Rydberg blockade on a 24-site patch of the square lattice, at detuning Δ = 3

24 atoms sit on a square grid of spacing 1 (dots are empty):
  .  1  .  .  2  .
  3  4  5  6  7  8
  .  9 10 11 12  .
  . 13 14 15 16  .
 17 18 19 20 21 22
  . 23  .  . 24  .
A radius of 2.1 blockades 86 pairs. No such pair may be doubly excited. In units of half the Rabi frequency, H = −Σ σˣᵢ − Δk on the allowed configurations, where k counts excited atoms and Δ = 3. Bound the lowest energy E₀.

Bounds, including those on Hψ/ψ, ⟨k⟩ and the cliques' levels, are rounded outwards (lower ones down, upper ones up). Widths come from the printed bounds.

Keeping the blockade only inside the cliques {1,3,4,5,9}, {2,6,7,8,12}, {10,11,14,15}, {13,17,18,19,23}, {16,20,21,22,24} enlarges the space, which can only lower the energy. Each clique is then a superatom whose drive grows as √size, with lowest level −(3 + √(9 + 4×5))/2 > −4.193 and −(3 + √(9 + 4×4))/2 = −4, so E₀ ≥ −4×4.193 − 4 = −20.772.

Off-diagonal elements are ≤ 0, so E₀ ≥ min Hψ/ψ for any ψ > 0 (Barta). The N(k) configurations with k excitations leave at most F(k) atoms free to be excited. Take ψ = 0.85ᵏ. Then Hψ/ψ (last column) is lowest for an excited set that leaves the most free:
k | N | such a set | its free atoms | F | −k/0.85 − 3k − 0.85F ≥
0 | 1 | {} | {1…24} | 24 | −20.4
1 | 24 | {1} | {2,6,7,8,10…24} | 19 | −20.33
2 | 190 | {1,2} | {10,11,13…24} | 14 | −20.26
3 | 620 | {1,2,17} | {10,11,14,15,16,20,21,22,24} | 9 | −20.18
4 | 815 | {1,2,10,17} | {16,20,21,22,24} | 5 | −20.96
5 | 312 | {1,2,10,16,17} | {} | 0 | −20.89
So this ψ gives E₀ ≥ −20.96. From above, ψ = 1.3ᵏ weights the rows by N×1.69ᵏ ≈ 1, 40.6, 543, 2993, 6648, 4301. The unrounded weights give ⟨k⟩ ≥ 4.006, so E₀ ≤ −(3 + 2/1.3)⟨k⟩ ≤ −18.18.

Now let ψ be any function of k. Barta gives E₀ ≥ −20.71 if every ratio r(k) = ψ(k+1)/ψ(k) has F(k)r(k) ≤ 20.71 − 3k − k/r(k−1). Rounding each down:
  r(0) = 20.71/24 → 0.862
  r(1) = (20.71 − 3 − 1/0.862)/19 → 0.871
  r(2) = (20.71 − 6 − 2/0.871)/14 → 0.886
  r(3) = (20.71 − 9 − 3/0.886)/9 → 0.924
  r(4) = (20.71 − 12 − 4/0.924)/5 → 0.876
and finally 20.71 − 15 − 5/0.876 ≈ 0.0022 ≥ 0. This is a tridiagonal eigenproblem with squared off-diagonals (k+1)F(k) = 24, 38, 42, 36, 25. Rayleigh's upper bound replaces F(k) by its mean (k+1)N(k+1)/N(k), giving 24, 2²×190/24 ≈ 31.7, 3²×620/190 ≈ 29.4, 4²×815/620 ≈ 21.0, 5²×312/815 ≈ 9.57.

Or each excited atom brings its own factor:
atoms | neighbours | factor | true occupation ≈
1, 2, 3, 8, 17, 22, 23, 24 | 1: {3,4,5,9} | 0.95 | 0.34
4, 7, 18, 21 | 4: {1,3,5,6,9,10,13} | 0.95 | 0.11
5, 6, 9, 12, 13, 16, 19, 20 | 5: {1,3,4,6,7,9,10,11,14} | 0.67 | 0.02
10, 11, 14, 15 | 10: {4,5,6,9,11…15,19} | 0.95 | 0.20
Of the 1962 configurations, none is worse than the first of these three:
  {1,2,10,16,18} excited, none free: −15 − 4/0.95 − 1/0.67 ≥ −20.704
  {1,2,10,16,17} excited, none free: −15 − 4/0.95 − 1/0.67 ≥ −20.704
  none excited, all free: −16×0.95 − 8×0.67 ≥ −20.560
So E₀ ≥ −20.704, against −20.96 with one factor.

Barta's and Rayleigh's bounds, each optimized separately, with parameters counted after symmetry and widths relative to the 4.0636 that driving provably gains below −15:
  ψ(k), from the two tridiagonal eigenvalues (5 parameters): [−20.7067, −18.2613], 60%
  a factor per excited atom (4 parameters): [−20.6722, −18.9594], 42%
  × a function of k (8 parameters): [−20.1251, −18.9649], 29%
  × a factor per free atom (11 parameters): [−19.4035, −19.0499], 8.7%
  × pair factors at distance 2 in the blockade graph (24 parameters): [−19.3295, −19.0538], 6.8%
  eigenvector (all 1962 configurations): [−19.0637, −19.0636]

Eigenvectors also give E₀ ≥ −18.0602 at Δ = 2.75 and −20.0906 at 3.25. By concavity in Δ, the ground state's ⟨k⟩ lies between 4(19.0636 − 18.0602) = 4.0136 and 4(20.0906 − 19.0636) = 4.108. So a measurement finds one of the 312 maximum independent sets with probability ≥ ⟨k⟩ − 4 ≥ 0.0136 (numerically 0.36).